Exactly solvable pieces for the mixed-spin (1/2, 1) Heisenberg model on a partly bond-decorated star lattice, J = (1, 1)

Spins 1/2 (A sites) and 1 (B sites) sit on the infinite star lattice with an extra site on each bond of one kind. Its 2D cell has nine sites (A1 to A6, B1 to B3), and B1(1,0) is B1 shifted by (1,0) cells. Each cell's twelve bonds form two symmetry classes:
class 1, J₁ = 1: A1–A2, A1–A3, A2–A3, A4–A5, A4–A6, A5–A6 (original bonds, making triangles)
class 2, J₂ = 1: A1–B3, A2–B2, A3–B1, A4–B2, A5–B1(1,0), A6–B3(0,1) (making three-site paths)
H = Σ J Sᵢ·Sⱼ counts each bond once, with ħ = 1. Bound the ground-state energy per site, e.

Decimal bounds are rounded outwards (lower ones down, upper ones up). Gaps and percentages come from the printed numbers.

Let cₖ be the mean of ⟨S·S⟩ over class k. The classes have 2/3 and 2/3 bonds per site, so e = (2/3)c₁ + (2/3)c₂. An operator inequality on a small piece, averaged over its symmetry copies, constrains c₁ and c₂ in any state. Minimizing e under such constraints gives a lower bound. A piece's sites are numbered as listed, and a sum of spins shares its letter with its quantum number.

Single bonds allow −3/4 ≤ c₁ ≤ 1/4 for spins 1/2 and 1/2 and −1 ≤ c₂ ≤ 1/2 for spins 1/2 and 1, so e ≥ −7/6, with the optimum c = (−3/4, −1).

Stars.
(a) On the two-arm star {A1, A2, B3}, K = S₂+S₃ and T = S₁+K give S₁·K = (1/2)T(T+1) − (1/2)K(K+1) − 3/8, with minimum −5/4 at (K, T) = (3/2, 1) (next −3/4 at (1/2, 0), then 1/4 at (1/2, 1)). Its bonds 1–2 (class 1) and 1–3 (class 2) give c₁ + c₂ ≥ −5/4, which the last optimum's −7/4 violates.
By (a), e = (2/3)(c₁ + c₂) ≥ −5/6, now at c = (−1/4, −1).

Simplices.
(b) On the triangle {A1, A2, A3}, T = S₁+S₂+S₃ gives S₁·S₂ + S₁·S₃ + S₂·S₃ = (1/2)T(T+1) − 9/8, with minimum −3/4 at T = 1/2 (next 3/4 at 3/2). Its three bonds of class 1 give 3c₁ ≥ −3/4, which the last optimum's −3/4 just meets.
They gain nothing, as c = (−1/4, −1) still satisfies the one inequality kept for these pieces.

Pieces with weighted inner bonds.
(c) On the tailed triangle {A1, B3, A2, A3}, K = S₃+S₄, L = S₂+K and T = S₁+L give 2S₁·L + S₃·S₄ = T(T+1) − L(L+1) + (1/2)K(K+1) − 3/2, with minimum −11/4 at (K, L, T) = (0, 1, 1/2) and (1, 2, 3/2) (next −7/4 at (1, 1, 1/2)). Its bonds 1–3, 1–4, 3–4 (class 1) and 1–2 (class 2), counted with their weights, give 5c₁ + 2c₂ ≥ −11/4, which the last optimum's −13/4 violates.
By c₂ ≥ −1 and (c), e = (2/5)c₂ + (2/15)(5c₁ + 2c₂) ≥ −2/5 − 11/30 = −23/30, now at c = (−3/20, −1).

Trial states give upper bounds.
Point the spins in a plane, with A1 at 0°, A2 at 120°, A3 at 240°, A4 at 120°, A5 at 240°, A6 at 0°, B1 at 60°, B2 at 300°, B3 at 180° in every cell. Then c₁ = (1/4)cos 120° and c₂ = (1/2)cos 180°, so e ≤ −5/12 < −0.4166.
Or isolate the two-arm stars {B3, A1, A6(0,−1)}, {B2, A2, A4} and {B1, A3, A5(−1,0)}, repeated in every cell. Rotation-averaged ground states make all other bonds vanish. On {B3, A1, A6(0,−1)}, K = S₂+S₃ and T = S₁+K give S₁·K = (1/2)T(T+1) − (1/2)K(K+1) − 1, with minimum −2 at (K, T) = (1, 0). So e ≤ (−3 × 2)/9 = −2/3 < −0.6666.

Each row keeps the pieces above it, except in the last column. Gaps run from the exact fractions above to the −2/3 of the product of pieces, relative to its magnitude.
pieces added | inequalities kept for these pieces (the strongest for each left side) | e ≥ | gap | e ≥ from these and single bonds
single bonds | 4 | −1.1667 | 75% | −1.1667
stars | 4 | −0.8334 | 25% | −0.8334
simplices | 1 | −0.8334 | 25% | −0.8334
pieces with weighted inner bonds | 3 | −0.7667 | 15% | −0.7667
The last column also rests on:
  for simplices, e = (2/3)c₂ + (2/9)(3c₁) ≥ −2/3 − 1/6 = −5/6
Of the inequalities kept in all rows together, five aren't printed above, as no bound in the table needs them.

So −0.7667 ≤ e ≤ −0.6666. The product of pieces, with c = (0, −1), leaves slack 0 in c₂ ≥ −1 and 3/4 in (c). Multiplied by 2/5 and 2/15, that is 0% and 100% of the gap of 1/10. With e ≤ −2/3, the inequalities above force −0.250 ≤ c₁ ≤ 0.000; c₂ ≤ −0.750. Separable pairs have c₂ ≥ −1/2, so there are entangled bonds in class 2.

Varying J₂ alone needs no new inequality. The bound is then a broken line:
J₂ | optimal c | e ≥
0 to 2/5 | (−1/4, −3/4) | −1/6 − (1/2)J₂
2/5 to 2 | (−3/20, −1) | −1/10 − (2/3)J₂